Frustrating spins 1 on a 7-site fragment of the face-centred cubic lattice

All 7 sites have spin s = 1. H = Σ J Sᵢ·Sⱼ over 10 bonds:
J = 1 on 1–2, 2–5, 2–6, 3–4, 4–5, 4–7
J = x on 2–4, 5–6, 5–7, 6–7
As x rises from 0, bound the first point x* at which the ground state's total spin changes.

Bounds are rounded outwards (lower ones down, upper ones up), and the intercepts and slopes of the states' lines are rounded up. Percentages come from the printed bounds.

Write H = A + xB. For x ≤ 0, Lieb–Mattis applies to the sublattices {1,3,5,6,7} and {2,4}, of spins 5×1 = 5 and 2×1 = 2, so S = 3. Let E be the lowest energy with S = 3, and F that of the other 7 sectors. Certified diagonalization (<0.1 s) gives, at x = 0:
S | multiplets | energy ≥ | slope ⟨B⟩ ≤
0 | 36 | −6.601 | −1.232
1 | 91 | −7.087 | −0.093
2 | 105 | −7.506 | 1.465
3 | 84 | −7.890 | 3.399
4 | 49 | −5.280 | 3.643
5 | 21 | −2.190 | 3.591
6 | 6 | 1.585 | 3.811
The one sector left out has energy ≥ 5.999.

Split B into solvable pieces, with S(…) summing spins:
  0.5 S(5,6,7)² ≥ 0
  S₂·S₄ ≥ −1×(1 + 1) = −2
Subtract the squares' s(s+1) terms, 1.5×2 = 3. So B ≥ −2 − 3 = −5. By Weyl, F ≥ −7.506 − 5x while E's state at x = 0 gives E ≤ −7.889 + 3.399x, so x* ≥ 0.383/8.399 ≥ 0.0456.

E and F are concave, so they lie above their chords and below their states' lines ⟨A⟩ + x⟨B⟩. The spin holds while one of E's lines is under F's chords, and has changed once one of F's lines is under E's chords. A coarse scan first finds the spin changed at x = 0.5, so start there.
x = 0.5: E ≥ −6.506 with line −7.294 + 1.578x, and F ≥ −7.705 (S = 1) with line −6.7 − 2.009x.
  −7.889 + 3.399x minus F's chord is −0.383 at 0 and 1.5155 at 0.5, so x* ≥ 0.5×0.383/1.8985 ≥ 0.10.
  −6.7 − 2.009x minus E's chord is 1.19 at 0 and −1.1985 at 0.5, so x* ≤ 0.5×1.19/2.3885 ≤ 0.25.
x = 0.2: E ≥ −7.241 with line −7.849 + 3.044x, and F ≥ −7.346 (S = 2) with line −7.4 + 0.275x.
  −7.849 + 3.044x minus F's chord is −0.343 at 0 and 0.1058 at 0.2, so x* ≥ 0.2×0.343/0.4488 ≥ 0.152.
  −7.4 + 0.275x minus E's chord is 0.49 at 0 and −0.104 at 0.2, so x* ≤ 0.2×0.49/0.594 ≤ 0.165.
x = 0.16: E ≥ −7.3646 with line −7.8664 + 3.137x, and F ≥ −7.3599 (S = 2) with line −7.4317 + 0.4492x.
  [0, 0.16] is safe: at worst, at 0.16, −7.364 < −7.360.
  −7.8664 + 3.137x minus F's chord is −0.00458 at 0.16 and 0.107 at 0.2, so x* ≥ 0.16 + 0.04×0.00458/0.11158 ≥ 0.1616.
  −7.4317 + 0.4492x minus E's chord is 0.004772 at 0.16 and −0.10086 at 0.2, so x* ≤ 0.16 + 0.04×0.004772/0.105632 ≤ 0.1619.

So 0.1616 ≤ x* ≤ 0.1619. The width is 0.19% of the lower end, and Weyl's bound reached 28% of that end. To first order in x, S = 2 would cross at (−7.506 + 7.89)/(3.399 − 1.465) ≈ 0.199. Classical spins start to cant near 0.140. Further diagonalization finds a ground state with S = 2 at x = 0.163; S = 1 at x = 0.5; S = 0 at x = 1, 1.5, 2, 3, 5 and 10.